Certifying the spin gap of an acyclic C₁₀H₁₂ non-Kekulé diradical in the Pariser–Parr–Pople model

The molecule is C₁₀H₁₂, with the SMILES [CH2]C(=C)C=CC=CC([CH2])=C. Its 10 carbons, numbered in that order, have one π orbital each, and the nine bonds are 1–2–3, 4–5–6–7–8–9, 2–4 and 8–10. The Hamiltonian is H = −t Σ hᵢⱼ + U Σ nᵢ↑nᵢ↓ + Σ Vᵢⱼ(nᵢ − 1)(nⱼ − 1), where hᵢⱼ = Σσ (c†ᵢσ cⱼσ + h.c.) hops along a bond. Here t = 2.4 eV and U = 11.26 eV. The geometry is idealized as flat, with bonds of 1.4 Å and 120° angles; 1–2–4–5, 2–4–5–6, 4–5–6–7, 5–6–7–8 and 6–7–8–10 are trans. The last sum has each pair of atoms once. At r Å apart, Vᵢⱼ is Ohno's form U/√(1 + (Ur/14.4)²) rounded to 0.01 eV, which at the shortest distances gives 7.59 eV at 1.40 Å, 5.25 eV at 2.425 Å and 4.68 eV at 2.80 Å.

For 10 π electrons in this finite lattice model, E(S) is the lowest energy with total spin S. Which spin lies lowest, and by how much?

Bounds are rounded outwards (lower ones down, upper ones up). Gaps and ratios come from the rounded numbers.

The Hückel levels are ±4.80000, ±4.32465, ±2.99275, ±1.06810 and 0 (twice) eV, so 10 free electrons leave an open shell, with two in the two orbitals at 0 eV. That level is spanned by |1⟩ − |3⟩ and |9⟩ − |10⟩, which share no atom. Atoms 1, 3, 4, 6 and 8 form one sublattice, against five in the other, so Ovchinnikov's rule suggests S = 0. The table has the first four of the six possible spins.

S | multiplets | free electrons | E(S) ≤ (Lanczos vector)
0 | 19,404 | −26.37 | −18.6169
1 | 29,700 | −26.37 | −18.5871
2 | 12,375 | −24.23 | −17.1953
3 | 1,925 | −18.25 | −12.6932

The trial states suggest Δ = E(1) − E(0) ≈ 0.0298 eV, but a positive lower bound on Δ needs a lower bound on E(1) above −18.6169 eV. We minimize ⟨H⟩ over moments for which ⟨A†B⟩ is a positive semidefinite matrix, and verify the dual solution in interval arithmetic. The sector enters as ⟨A†Z⟩ = 0 for Z = Σnᵢ − 10 and the total Sᶻ − S and S⁺, which annihilate a multiplet's top state. Moments are averaged over particle–hole conjugation and the symmetry (1↔10, 2↔8, 3↔9, 4↔7, 5↔6). Rung 0 draws A and B from 1, cᵢσ, nᵢ, nᵢ↑nᵢ↓, cᵢ↑cᵢ↓ and the spins Sᵢ, and each later rung adds a family, all together with adjoints, spin-rotated images and i ↔ j.

rung | added | moments | seconds | E(0) ≥ | E(1) ≥ | Δ ≥ | Δ ≤
0 | – | 120 and 205 | 0.2 | −26.3711 | −26.3711 | −7.7542 | 7.7840
1 | nᵢ↓cᵢ↑ on the 10 atoms | 155 and 275 | 0.3 | −22.1038 | −21.7734 | −3.1565 | 3.5167
2 | c†c and cc on all 45 pairs (the D, Q and G conditions) | 855 and 2165 | 24 | −18.8564 | −18.7500 | −0.1331 | 0.2693
3 | Sᶻᵢcⱼ↑ + S⁻ᵢcⱼ↓ on the 9 bonds | 931 and 2308 | 22 | −18.8274 | −18.7426 | −0.1257 | 0.2403
4 | nᵢcⱼ↑ on the 9 bonds | 1059 and 2565 | 31 | −18.8081 | −18.7312 | −0.1143 | 0.2210
5 | c†ⱼ↓cᵢ↑cᵢ↓ on the 9 bonds | 1239 and 2926 | 32 | −18.7951 | −18.7192 | −0.1023 | 0.2080
6 | Sᶻᵢcₖ↑ + S⁻ᵢcₖ↓ on the 10 pairs i, k two bonds apart | 1509 and 3490 | 45 | −18.7625 | −18.6931 | −0.0762 | 0.1754

No rung proves Δ > 0: the last leaves 0.1060 eV between the bounds on E(1), which is 3.6 times the expected gap. The differences of each rung's two lower bounds, 0.3304, 0.1064, 0.0848, 0.0769, 0.0759 and 0.0694 eV from rung 1 on, are only estimates. At rung 2, a rotation-invariant mixture with only ⟨S²⟩ ≥ 2 has 855 moments and gives E(1) ≥ −18.9396 eV, a loss of 0.1896 eV. Keeping Sᶻ = 1 but dropping the condition on S⁺ gives −18.7517 eV, a loss of 0.0017 eV.

Some uncertified moments at rung 6, beside the symmetry-averaged trial states', are:

moment | S = 0, optimum | S = 0, trial | S = 1, optimum | S = 1, trial
⟨Sᶻ₁⟩ | 0.000 | 0.000 | 0.285 | 0.290
⟨Sᶻ₂⟩ | 0.000 | 0.000 | −0.060 | −0.064
⟨Sᶻ₃⟩ | 0.000 | 0.000 | 0.275 | 0.280
⟨Sᶻ₄⟩ | 0.000 | 0.000 | 0.016 | 0.012
⟨Sᶻ₅⟩ | 0.000 | 0.000 | −0.017 | −0.018
⟨h₁₂⟩ | 1.199 | 1.208 | 1.202 | 1.213
⟨h₂₃⟩ | 1.217 | 1.230 | 1.223 | 1.236
⟨h₂₄⟩ | 0.765 | 0.731 | 0.741 | 0.711
⟨h₄₅⟩ | 1.517 | 1.547 | 1.532 | 1.567
⟨h₅₆⟩ | 0.893 | 0.863 | 0.876 | 0.839
electrons per orbital at −2.99275 | 1.918 | 1.918 | 1.915 | 1.913
electrons per orbital at −1.06810 | 1.786 | 1.797 | 1.796 | 1.814
electrons per orbital at 0.00000 | 1.000 | 1.000 | 1.000 | 1.000
electrons per orbital at 1.06810 | 0.214 | 0.203 | 0.204 | 0.186

For the plain Hubbard model on the same graph, in units of t, the first rungs give these lower bounds on Δ.

model | E(0) ≤ | E(1) ≤ | difference | rung 1 | rung 2 | rung 3 | rung 4
Hubbard, U = 1t | −8.947 | −8.941 | 0.006 | −0.147 | −0.016 | −0.008 | −0.008
Hubbard, U = 2t | −7.302 | −7.288 | 0.014 | −0.412 | −0.081 | −0.050 | −0.049
Hubbard, U = 4t | −5.028 | −5.010 | 0.018 | −0.734 | −0.255 | −0.141 | −0.127